Keeping one direction of a positive remainder for a hindered plane rotor

(a) A plane rotor has H = −d²/dθ² + V with V = −2 cos θ + (1/4) cos 2θ, on 2π-periodic functions and in units of its rotational constant. E₀ is its lowest energy among states odd in θ. Compare V with a solvable potential, then improve that bound by the Cauchy–Schwarz inequality.
(b) As in (a), with V = −2 cos θ + 4 cos 2θ.

Bounds are rounded outwards (lower ones down, upper ones up). Percentages come from the rounded numbers as printed.

(a) Writing ψ = f(θ) sin θ turns H into −∇² + V on f, where ∇²f = f″ + 2f′ cot θ, with weight sin²θ, and V gains the constant 1. With c = cos θ ∈ [−1, 1] and the constant 1 included, V = c²/2 − 2c + 3/4.

Without V, H₀ has the levels n(n + 2), with φ = 1 at energy e₀ = 0 and a gap Δ = 3 above it. The remainder P = V + 3/4 is nonnegative,
  V + 3/4 = c²/2 − 2c + 3/2 = (1 − c)(3/2 − c/2) ≥ 0
and dropping it gives E₀ ≥ −3/4.

Keep instead P ≥ |Pφ⟩⟨Pφ|/⟨P⟩ and H₀ ≥ e₀ + Δ(1 − |φ⟩⟨φ|). Their sum exceeds e₀ by at least the lower eigenvalue δ of a 2 × 2 matrix on the span of φ and Pφ, with trace Δ + ⟨P²⟩/⟨P⟩ and determinant Δ⟨P⟩. Averaging over the normalized measure, ⟨cⁿ⁺²⟩/⟨cⁿ⟩ = (n + 1)/(n + 4) and odd moments vanish, so ⟨c²⟩ = 1/4 and ⟨c⁴⟩ = 1/8. Then
  ⟨P⟩ = ⟨c²/2 − 2c + 3/2⟩ = 1/8 + 3/2 = 13/8
  ⟨P²⟩ = ⟨c⁴/4 − 2c³ + 11c²/2 − 6c + 9/4⟩ = 1/32 + 11/8 + 9/4 = 117/32
  trace = 3 + (117/32)/(13/8) = 21/4 and determinant = 39/8
so E₀ ≥ −3/4 + δ = −3/4 + 21/8 − √((21/8)² − 39/8) = 15/8 − √129/8 > 0.455. From above, φ itself gives E₀ ≤ −3/4 + 13/8 = 7/8 = 0.875.

Take f = 1 + 2c/3 + c²/3, so that f′ = (−2c/3 − 2/3) sin θ. With ⟨c⁶⟩ = 5/64 as well,
  norm = ⟨c⁴/9 + 4c³/9 + 10c²/9 + 4c/3 + 1⟩ = 1/72 + 5/18 + 1 = 31/24
  kinetic = ⟨−4c⁴/9 − 8c³/9 + 8c/9 + 4/9⟩ = −1/18 + 4/9 = 7/18
  potential = ⟨c⁶/18 − c⁴/4 − 11c³/9 − 4c²/3 − c + 3/4⟩ = 5/1152 − 1/32 − 1/3 + 3/4 = 449/1152
and E₀ ≤ (7/18 + 449/1152)/(31/24) = 299/496 < 0.603.

So 0.455 ≤ E₀ ≤ 0.603, a gap of 6.4% of the height above the bottom of the well (2.33). Numerically (uncertified) E₀ ≈ 0.5792. On the same scale the lower bounds −0.750 and 0.455 miss it by 57% and 5.3%, and the upper bounds 0.875 and 0.603 by 13% and 1.0%. The projection recovers 91% of what dropping P lost.

(b) With c = cos θ ∈ [−1, 1] and the constant 1 included, V = 8c² − 2c − 3.

Without V, H₀ has the levels n(n + 2), with φ = 1 at energy e₀ = 0 and a gap Δ = 3 above it. The remainder P = V + 25/8 is nonnegative,
  V + 25/8 = 8c² − 2c + 1/8 = 8(c − 1/8)² ≥ 0
and dropping it gives E₀ ≥ −25/8.

Averaging over the normalized measure, ⟨cⁿ⁺²⟩/⟨cⁿ⟩ = (n + 1)/(n + 4) and odd moments vanish, so ⟨c²⟩ = 1/4 and ⟨c⁴⟩ = 1/8. Then
  ⟨P⟩ = ⟨8c² − 2c + 1/8⟩ = 2 + 1/8 = 17/8
  ⟨P²⟩ = ⟨64c⁴ − 32c³ + 6c² − c/2 + 1/64⟩ = 8 + 3/2 + 1/64 = 609/64
  trace = 3 + (609/64)/(17/8) = 1017/136 and determinant = 51/8
so E₀ ≥ −25/8 + δ = −25/8 + 1017/272 − √((1017/272)² − 51/8) > −2.15. From above, φ itself gives E₀ ≤ −25/8 + 17/8 = −1.

Take f = 1 + c/4 − c²/2, so that f′ = (c − 1/4) sin θ. With ⟨c⁶⟩ = 5/64 as well,
  norm = ⟨c⁴/4 − c³/4 − 15c²/16 + c/2 + 1⟩ = 1/32 − 15/64 + 1 = 51/64
  kinetic = ⟨−c⁴ + c³/2 + 15c²/16 − c/2 + 1/16⟩ = −1/8 + 15/64 + 1/16 = 11/64
  potential = ⟨2c⁶ − 5c⁵/2 − 31c⁴/4 + 53c³/8 + 157c²/16 − 7c/2 − 3⟩ = 5/32 − 31/32 + 157/64 − 3 = −87/64
and E₀ ≤ (11/64 − 87/64)/(51/64) = −76/51 < −1.49.

So −2.15 ≤ E₀ ≤ −1.49, a gap of 25% of the height above the bottom of the well (2.61). Numerically (uncertified) E₀ ≈ −1.519. On the same scale the lower bounds −3.13 and −2.15 miss it by 62% and 24%, and the upper bounds −1.00 and −1.49 by 20% and 1.1%. The projection recovers 61% of what dropping P lost.